Rydberg blockade on a 21-site patch of the square lattice, at detuning Δ = 1

21 atoms sit on a square grid of spacing 1 (dots are empty):
  .  .  .  1  .  .  .
  .  .  2  3  4  .  .
  .  5  6  7  8  9  .
 10 11 12 13 14 15 16
  . 17 18 19 20 21  .
A radius of 1.6 blockades 58 pairs. No such pair may be doubly excited. In units of half the Rabi frequency, H = −Σ σˣᵢ − Δk on the allowed configurations, where k counts excited atoms and Δ = 1. Bound the lowest energy E₀.

Bounds, including those on Hψ/ψ, ⟨k⟩ and the cliques' levels, are rounded outwards (lower ones down, upper ones up). Widths come from the printed bounds.

Keeping the blockade only inside the cliques {1}, {2,5,6}, {3,4,7,8}, {9,16}, {10,11,17}, {12,13,18,19}, {14,15,20,21} enlarges the space, which can only lower the energy. Each clique is then a superatom whose drive grows as √size, with lowest level −(1 + √(1 + 4×4))/2 > −2.562, −(1 + √(1 + 4×3))/2 > −2.303, −(1 + √(1 + 4×2))/2 = −2 and −(1 + √(1 + 4×1))/2 > −1.619, so E₀ ≥ −3×2.562 − 2×2.303 − 2 − 1.619 = −15.911.

Off-diagonal elements are ≤ 0, so E₀ ≥ min Hψ/ψ for any ψ > 0 (Barta). The N(k) configurations with k excitations leave at most F(k) atoms free to be excited. Take ψ = 0.77ᵏ. Then Hψ/ψ (last column) is lowest for an excited set that leaves the most free:
k | N | such a set | its free atoms | F | −k/0.77 − k − 0.77F ≥
0 | 1 | {} | {1…21} | 21 | −16.17
1 | 21 | {1} | {5…21} | 17 | −15.39
2 | 152 | {1,10} | {6,7,8,9,12…16,18,19,20,21} | 13 | −14.61
3 | 470 | {1,5,17} | {7,8,9,13,14,15,16,19,20,21} | 10 | −14.6
4 | 624 | {1,6,10,18} | {8,9,14,15,16,20,21} | 7 | −14.59
5 | 322 | {1,5,7,17,19} | {9,15,16,21} | 4 | −14.58
6 | 53 | {1,5,7,9,17,19} | {21} | 1 | −14.57
7 | 2 | {1,5,7,9,17,19,21} | {} | 0 | −16.1
So this ψ gives E₀ ≥ −16.17. From above, ψ = 0.7ᵏ weights the rows by N×0.49ᵏ ≈ 1, 10.3, 36.5, 55.3, 36.0, 9.10, 0.734, 0.0136. The unrounded weights give ⟨k⟩ ≥ 2.975, so E₀ ≤ −(1 + 2/0.7)⟨k⟩ ≤ −11.47.

Now let ψ be any function of k. Barta gives E₀ ≥ −14.62 if every ratio r(k) = ψ(k+1)/ψ(k) has F(k)r(k) ≤ 14.62 − k − k/r(k−1). Rounding each down:
  r(0) = 14.62/21 → 0.6961
  r(1) = (14.62 − 1 − 1/0.6961)/17 → 0.7166
  r(2) = (14.62 − 2 − 2/0.7166)/13 → 0.756
  r(3) = (14.62 − 3 − 3/0.756)/10 → 0.7651
  r(4) = (14.62 − 4 − 4/0.7651)/7 → 0.7702
  r(5) = (14.62 − 5 − 5/0.7702)/4 → 0.782
  r(6) = (14.62 − 6 − 6/0.782)/1 → 0.9473
and finally 14.62 − 7 − 7/0.9473 ≈ 0.23 ≥ 0. This is a tridiagonal eigenproblem with squared off-diagonals (k+1)F(k) = 21, 34, 39, 40, 35, 24, 7. Rayleigh's upper bound replaces F(k) by its mean (k+1)N(k+1)/N(k), giving 21, 2²×152/21 ≈ 29.0, 3²×470/152 ≈ 27.8, 4²×624/470 ≈ 21.2, 5²×322/624 ≈ 12.9, 6²×53/322 ≈ 5.93, 7²×2/53 ≈ 1.85.

Or each excited atom brings its own factor:
atoms | neighbours | factor | true occupation ≈
1 | 1: {2,3,4} | 1.1 | 0.54
10, 16 | 10: {5,11,17} | 0.94 | 0.32
17, 21 | 17: {10,11,12,18} | 0.86 | 0.24
2, 4 | 2: {1,3,5,6,7} | 0.64 | 0.05
5, 9 | 5: {2,6,10,11,12} | 0.86 | 0.23
18, 20 | 18: {11,12,13,17,19} | 0.79 | 0.26
19 | 19: {12,13,14,18,20} | 0.77 | 0.24
3 | 3: {1,2,4,6,7,8} | 0.38 | 0.03
11, 15 | 11: {5,6,10,12,17,18} | 0.39 | 0.02
6, 8 | 6: {2,3,5,7,11,12,13} | 0.79 | 0.23
7 | 7: {2,3,4,6,8,12,13,14} | 0.77 | 0.20
12, 14 | 12: {5,6,7,11,13,17,18,19} | 0.51 | 0.03
13 | 13: {6,7,8,12,14,18,19,20} | 0.54 | 0.02
Of the 1645 configurations, none is worse than the first of these three:
  {2,4,10,12,14,16} excited, none free: −6 − 2/0.64 − 2/0.94 − 2/0.51 ≥ −15.175
  {1,5,7,9,17,19,21} excited, none free: −7 − 1/1.1 − 4/0.86 − 2/0.77 ≥ −15.158
  {3,5,9,13,17,21} excited, none free: −6 − 1/0.38 − 4/0.86 − 1/0.54 ≥ −15.135
So E₀ ≥ −15.175, against −16.17 with one factor.

Barta's and Rayleigh's bounds, each optimized separately, with parameters counted after symmetry and widths relative to the 5.1289 that driving provably gains below −7:
  ψ(k), from the two tridiagonal eigenvalues (7 parameters): [−14.6166, −11.5593], 60%
  a factor per excited atom (13 parameters): [−15.1287, −11.9488], 62%
  × a function of k (19 parameters): [−13.8104, −11.9807], 36%
  × a factor per free atom (32 parameters, 0.2 s): [−12.6708, −12.0841], 11%
  × pair factors at distance 2 in the blockade graph (66 parameters, 1 s): [−12.3973, −12.1040], 5.7%
  eigenvector (all 1645 configurations): [−12.1290, −12.1289]

Eigenvectors also give E₀ ≥ −11.2492 at Δ = 0.75 and −13.1397 at 1.25. By concavity in Δ, the ground state's ⟨k⟩ lies between 4(12.1289 − 11.2492) = 3.5188 and 4(13.1397 − 12.1289) = 4.0432.